Three-photon Rabi model with a Kerr term: can a converged truncation be trusted?

A doublet (σz = ±1, σ₊ = σ₋† = |↑⟩⟨↓|) couples to an untruncated oscillator a. In units of a's quantum,
H = a†a + 2.5σz + 0.001875a†²a² + 0.05(a³ + a†³)(σ₊ + σ₋).
Among the states that H connects to |2,↓⟩ (two quanta), the lowest level seems to settle when a few are kept. Is that plateau the sector's ground energy?

Bounds are rounded outwards (lower ones down, upper ones up). Gaps and percentages come from the printed numbers.

a³σ₊ annihilates |2,↓⟩, and a†³σ₊ and a†³σ₋ alternately generate |2,↓⟩, |5,↑⟩, |8,↓⟩, |11,↑⟩, |14,↓⟩, …. In this chain d(n) = ⟨n|H|n⟩ and β(n) = ⟨n−1|H|n⟩², counting sites from 0.
|6j+2,↓⟩: d(2j) = (6j+2) − 2.5 + 0.001875(6j+2)(6j+1) = 0.0675j² + 6.03375j − 0.49625, β(2j) = 0.0025(6j+2)(6j+1)(6j).
|6j+5,↑⟩: d(2j+1) = (6j+5) + 2.5 + 0.001875(6j+5)(6j+4) = 0.0675j² + 6.10125j + 7.5375, β(2j+1) = 0.0025(6j+5)(6j+4)(6j+3).
Thus d = −0.49625, 7.5375, 5.605, 13.70625, 11.84125, 20.01, 18.2125, 26.44875, … and β = 0, 0.15, 0.84, 2.475, 5.46, 10.2, 17.1, 26.565, ….

Cut after sites 1, 2, 3, 4, 6 and 8, the chain gives the upper bounds −0.51487803, −0.51520028, −0.51520987, −0.51521019, −0.51521021 and −0.51521021.

Further along, a flat wave of alternating sign has about this energy:
n | (d(n) + d(n+1))/2 | β(n+1) | β(n+2) | mean d minus both √β
2 | 9.655625 | 2.475 | 5.46 | 5.75
4 | 15.925625 | 10.2 | 17.1 | 8.60
10 | 35.545625 | 98.175 | 126.54 | 14.4
20 | 70.945625 | 655.2 | 751.74 | 17.9
40 | 151.870625 | 4766.25 | 5120.64 | 11.3
100 | 475.645625 | 70235.4 | 72335.34 | −58.3
200 | 1285.270625 | 550870.65 | 559119.84 | −205
400 | 3917.020625 | 4363341.15 | 4396038.84 | −269
1000 | 19912.270625 | 67770352.65 | 67973595.84 | 3435

For any weight q > 0, a link can lower the energy by at most qψ(n)² + (β/q)ψ(n−1)², by a completed square. So H ≥ diag R, with R(n) = d(n) − q(n) − β(n+1)/q(n+1) and q(0) = 0. The weights q(2j) = 0.00125(6j+2)(6j+1) and q(2j+1) = 0.00125(6j+5)(6j+4) give, for n ≥ 1,
R(2j) = 0.0675j² + 6.03375j − 0.49625 − 0.00125(6j+2)(6j+1) − 2(6j+3) = 0.0225j² − 5.98875j − 6.49875,
R(2j+1) = 0.0675j² + 6.10125j + 7.5375 − 0.00125(6j+5)(6j+4) − 2(6j+6) = 0.0225j² − 5.96625j − 4.4875.
So the lowest energy is E ≥ R(266) = −405.

Now keep up to 415 sites exact. Positive Schur pivots on those sites prove each lower bound. With S = d(0) − E ≈ 288:
last site kept | lower (pivots) | upper (chain cut there) | gap/S | time
51 | −405 (tail) | 0 | 1.4 | 10 ms
100 | −405 (tail) | −36 | 1.3 | 20 ms
166 | −405 (tail) | −128 | 0.96 | 20 ms
243 | −405 (tail) | −224 | 0.63 | 20 ms
326 | −384 | −281 | 0.36 | 40 ms
414 | −288.4148 | −288.4123 | 8.7e-6 | 50 ms
(tail): set by the least R further out.

So the plateau is misleading: E lies at least 287.89 below −0.51521021. The last trial state peaks on site 330, |992,↓⟩, with ⟨a†a⟩ ≈ 995 and ⟨σz⟩ ≈ −0.001, where the chain cut after site 8 has ⟨a†a⟩ ≈ 2.01 and ⟨σz⟩ ≈ −0.995 (uncertified). The first bound is short by 40% of S.